The Neumann gap of a polyomino of 22 squares

· A · · · ·
B C D E F ·
G H I J K L
M N O P Q ·
R S T · · ·
U V · · · ·

With ∂ψ/∂n = 0 on the boundary of these 22 unit squares, the continuum −∇² has λ₁ = 0. Bound λ₂. Where does the comparison with a graph lose?

Bounds are rounded outwards (lower ones down, upper ones up). Widths come from the printed bounds.

Let m be the mean of ψ on a square. Over adjacent pairs, Σ(m − m′)² ≤ ∫|∇ψ|², and the variance within the squares is at most ∫|∇ψ|²/π². Adding the variances between and within them gives 1/λ₂ ≤ 1/a + 1/π², where a is the gap of the squares' graph Laplacian.

Dropping BG, DI, EJ, FK, MN, NO, OP, PQ, RS, ST and UV leaves a tree. Join every pair of squares by its path. By Cauchy–Schwarz, 22/a is at most the largest total length of the paths through one link.

link | smaller side | sizes | each side's summed distances to it | total length
HI | IJKLOPQT | 8, 14 | 14, 30 | 8×14 + 14×14 + 8×30 = 548
CH | ABCDEF | 6, 16 | 8, 38 | 6×16 + 16×8 + 6×38 = 452
IJ | JKLPQ | 5, 17 | 6, 47 | 5×17 + 17×6 + 5×47 = 422
GH | GMRU | 4, 18 | 6, 42 | 4×18 + 18×6 + 4×42 = 348
GM | MRU | 3, 19 | 3, 60 | 3×19 + 19×3 + 3×60 = 294
JK | KLQ | 3, 19 | 2, 65 | 3×19 + 19×2 + 3×65 = 290
CD | DEF | 3, 19 | 3, 56 | 3×19 + 19×3 + 3×56 = 282
HN | NSV | 3, 19 | 3, 46 | 3×19 + 19×3 + 3×46 = 252
MR | RU | 2, 20 | 1, 79 | 2×20 + 20×1 + 2×79 = 218
DE | EF | 2, 20 | 1, 75 | 2×20 + 20×1 + 2×75 = 210
NS | SV | 2, 20 | 1, 65 | 2×20 + 20×1 + 2×65 = 190
IO | OT | 2, 20 | 1, 55 | 2×20 + 20×1 + 2×55 = 170
RU | U | 1, 21 | 0, 99 | 21 + 99 = 120
EF | F | 1, 21 | 0, 95 | 21 + 95 = 116
KL | L | 1, 21 | 0, 85 | 21 + 85 = 106
KQ | Q | 1, 21 | 0, 85 | 21 + 85 = 106
SV | V | 1, 21 | 0, 85 | 21 + 85 = 106
OT | T | 1, 21 | 0, 75 | 21 + 75 = 96
JP | P | 1, 21 | 0, 69 | 21 + 69 = 90
AC | A | 1, 21 | 0, 61 | 21 + 61 = 82
BC | B | 1, 21 | 0, 61 | 21 + 61 = 82

So a ≥ 11/274 and λ₂ ≥ 0.0399. The full Laplacian has the diagonal (1, 2, 4, 3, 3, 2, 3, 4, 4, 4, 4, 1, 3, 4, 4, 3, 2, 3, 4, 2, 2, 2). With 0.237 taken off it, the pivots are 0.763, 1.76, 1.89, 2.23, 2.32, 1.33, 1.97, 2.09, 2.23, 2.30, 2.04, 0.272, 1.56, 0.472, −11.1, 5.12, 2.12, 2.20, 2.78, 1.21, 1.18, 0.0039. Only O's is negative, so a > 0.237 and λ₂ ≥ 0.231. From above, try a bilinear ψ with these corner values:

  ·   0  −1   ·   ·   ·   ·
 −5  −2   1   9  15  18   ·
 −6  −4   1   8  15  19  22
−10  −8  −3   5  13  19  22
−14 −13  −8   0  12  16   ·
−18 −17 −13  −8   ·   ·   ·
−20 −19 −18   ·   ·   ·   ·

Summed from A to V, ∫|∇ψ|² = (22 + 52 + 106 + 340 + 256 + 76 + 120 + 246 + 412 + 376 + 160 + 54 + 136 + 300 + 534 + 670 + 178 + 102 + 244 + 516 + 30 + 120)/6 = 2525/3, ∫ψ² = (16 + 676 + 88 + 982 + 5098 + 10138 + 1824 + 564 + 478 + 3970 + 9880 + 15156 + 4624 + 2454 + 348 + 2356 + 8188 + 8700 + 5974 + 2148 + 12336 + 10158)/36 = 26539/9 and ∫ψ = −2. Without its mean, ψ gives λ₂ ≤ 0.286. On triangles of diameter h, Crouzeix–Raviart elements with Liu's correction, and conforming linear ones, give these lower and upper bounds:

h | edges | lower | upper | width/upper | time
1 | 144 | 0.249 | 0.284 | 12% | 10 ms
1/2 | 552 | 0.258 | 0.271 | 4.8% | 20 ms
1/4 | 2160 | 0.2618 | 0.2666 | 1.8% | 50 ms
1/8 | 8544 | 0.2631 | 0.2650 | 0.72% | 0.4 s (also bounding λ₃ to λ₆)

Test each step on an accurate normalized trial state, of energy 0.2641 (uncertified). Its Σ(m − m′)² is 0.234, which is 89% of that energy. Its means carry 97.9% of the norm, and their Rayleigh quotient on the graph is 0.239, against a ≈ 0.237. The largest jumps in m are 0.17 at OP, 0.14 at IJ, 0.13 at DE and 0.12 at PQ.